Band minimum with Rashba spin–orbit coupling, in a square lattice with plane group p4gm

A spin-½ particle in the infinite plane has H = p² + p₁σy − p₂σx + V, where p₁ and p₂ are the components of −i∇ along ∇x and across it (on the side of ∇y), and

V = −2 C₁ + 1.5 C₂
C₁ = cos 2x cos 2y
C₂ = sin 3x sin 2y − sin 2x sin 3y

Lengths are in units of a/2π and energies of (2πħ/a)²/2m, for a square of side a. Reciprocal vectors G = (h, j) have integer entries, and |G|² = h² + j². Bound its least energy E₁ over all Bloch vectors.

Bounds are rounded outwards (lower ones down, upper ones up), and squared distances are rounded up. Percentages come from the printed numbers.

Term by term V ≥ −(2×1 + 1.5×2) = −5, and subdividing the cell proves V ≥ v = −3.11. First bound E₀, the least energy of p² + V, whose eigenfunction is positive and so fully symmetric.

function | t = p² | mean square
f₁ = 1 | 0 | 1
f₂ = cos 2x cos 2y | 8 | 1/4
f₃ = sin 3x sin 2y − sin 2x sin 3y | 13 | 1/2
f₄ = cos 4x + cos 4y | 16 | 1
f₅ = sin 4x sin y − sin x sin 4y | 17 | 1/2
f₆ = cos 4x cos 4y | 32 | 1/4
f₇ = sin 5x sin 4y − sin 4x sin 5y | 41 | 1/2

C₁f₁ = f₂
C₂f₁ = f₃
Vf₁ = −2 f₂ + 1.5 f₃
C₁f₂ = (1/4) f₁ + (1/4) f₄ + (1/4) f₆
C₂f₂ = −(1/4) f₅ + (1/4) f₇
Vf₂ = −0.5 f₁ − 0.5 f₄ − 0.375 f₅ − 0.5 f₆ + 0.375 f₇

Orthogonal to f₁ and f₂, p² + V ≥ t + v ≥ 2 − 3.11 = −1.11. So E = −1.111 is a lower bound if the Schur complement of p² + V − E on f₁ and f₂ is nonnegative. Each other function lowers that by at most the product of its couplings over t + v − E, which leaves [[a, b], [b, c]], with
a = 1.111 − 1.125/11.001 ≥ 1.0087
c = 2.27775 − 0.25/14.001 − 0.0703125/15.001 − 0.0625/30.001 − 0.0703125/39.001 ≥ 2.2513
b = −0.5
As a > 0 and ac ≥ b², E₀ ≥ −1.111. From above, f₁ + u f₂ has energy (−u + 2 u²)/(1 + 0.25 u²), and u = 0.25 gives E₀ ≤ −0.123. More functions give −0.2100 ≤ E₀ ≤ −0.2099.

Without V the least energy is min [p² − |p|] = −0.25, so E₁ ≥ −3.360. Multiplying the minimizing spinor plane wave by that eigenfunction gives E₁ ≤ E₀ − 0.25 ≤ −0.459. Completing squares, H = (p₁ + 0.5σy)² + (p₂ − 0.5σx)² − 0.5 + V. A gauge field, even a matrix one, can't bring the kinetic energy below that of the spinor's modulus, so this diamagnetic inequality gives E₁ ≥ E₀ − 0.5 ≥ −0.710. Or give a share s of p² to the spin terms and the rest to V, and add the two parts' least energies. These rows include the best of s = 0.1, 0.2, …, 0.9:

s | spin part ≥ | lattice part ≥ | E₁ ≥
0.3 | −0.834 | −0.299 | −1.133
0.5 | −0.500 | −0.415 | −0.915
0.7 | −0.358 | −0.683 | −1.041

V's symmetries, with the spin turned to match, and time reversal leave 1/8 of the zone, a triangle with corners Γ = (0, 0), X = (1/2, 0) and M = (1/2, 1/2). Keep 354 spinor waves, and use H ≥ p² − |p| − 3.11 on the rest, with |p| ≥ |G| − max |k|, in a Schur complement at energy 0.5, to get a lower matrix. Cut the domain into cells, and let μ be the lower matrix's least eigenvalue at k, which is at most the lowest band there. For any point c, μ − |k − c|² is concave in k, so its least value at the corners bounds the whole cell. With rounded entries, eight triangles give E₁ ≥ −0.480:

corners | μ there | c | squared distance to c | least difference
Γ, (1/4, 0), (1/4, 1/4) | −0.269, −0.420, −0.452 | (0.25, 0.19) | 0.099, 0.037, 0.004 | −0.457
(1/4, 0), (3/8, 1/8), (1/4, 1/4) | −0.420, −0.463, −0.452 | (0.33, 0.17) | 0.036, 0.005, 0.013 | −0.468
(1/4, 0), X, (3/8, 1/8) | −0.420, −0.474, −0.463 | (0.46, 0.04) | 0.046, 0.004, 0.015 | −0.478
(1/4, 1/4), (3/8, 1/8), (1/2, 1/4) | −0.452, −0.463, −0.469 | (0.41, 0.24) | 0.026, 0.015, 0.009 | −0.478
(1/4, 1/4), (1/2, 1/4), (3/8, 3/8) | −0.452, −0.469, −0.471 | (0.41, 0.29) | 0.028, 0.010, 0.009 | −0.480
(3/8, 1/8), X, (1/2, 1/8) | −0.463, −0.474, −0.473 | (0.48, 0.06) | 0.016, 0.004, 0.005 | −0.479
(3/8, 1/8), (1/2, 1/8), (1/2, 1/4) | −0.463, −0.473, −0.469 | (0.48, 0.17) | 0.014, 0.003, 0.007 | −0.477
(3/8, 3/8), (1/2, 1/4), M | −0.471, −0.469, −0.430 | (0.43, 0.32) | 0.007, 0.010, 0.038 | −0.479

Ritz's value at about (0.492, 0), found by the bisection below, gives E₁ ≤ −0.473442. The slack is the distance to the best upper bound, as a share of E₀ − E₁ ≈ 0.264. Now bisect the worst cell repeatedly, each half keeping its parent's bound if that is better. Here the corner values and distances aren't rounded.

method | E₁ ≥ | slack | time
diamagnetic | −0.710 | 90% | –
sharing, s = 0.5 | −0.915 | 167% | –
one triangle | −0.519 | 17% | 0.2 s
eight triangles | −0.4787 | 2.0% | 2.4 s
30 triangles | −0.47380 | 0.14% | 9.6 s
120 triangles | −0.473473 | 0.012% | 32 s

So −0.473473 ≤ E₁ ≤ −0.473442. At Γ the band is at least −0.269, so the minimum isn't there. The spin terms gain between 1.05 and 1.06 times what they do without V. At other couplings:

spin–orbit terms times | E₀ − E₁ | without V | a near-best k
0.5 | [0.065, 0.066] | 0.063 | (0.25, 0)
1 | [0.263, 0.264] | 0.250 | (0.49, 0)
1.5 | [0.606, 0.607] | 0.563 | (0.22, 0.22)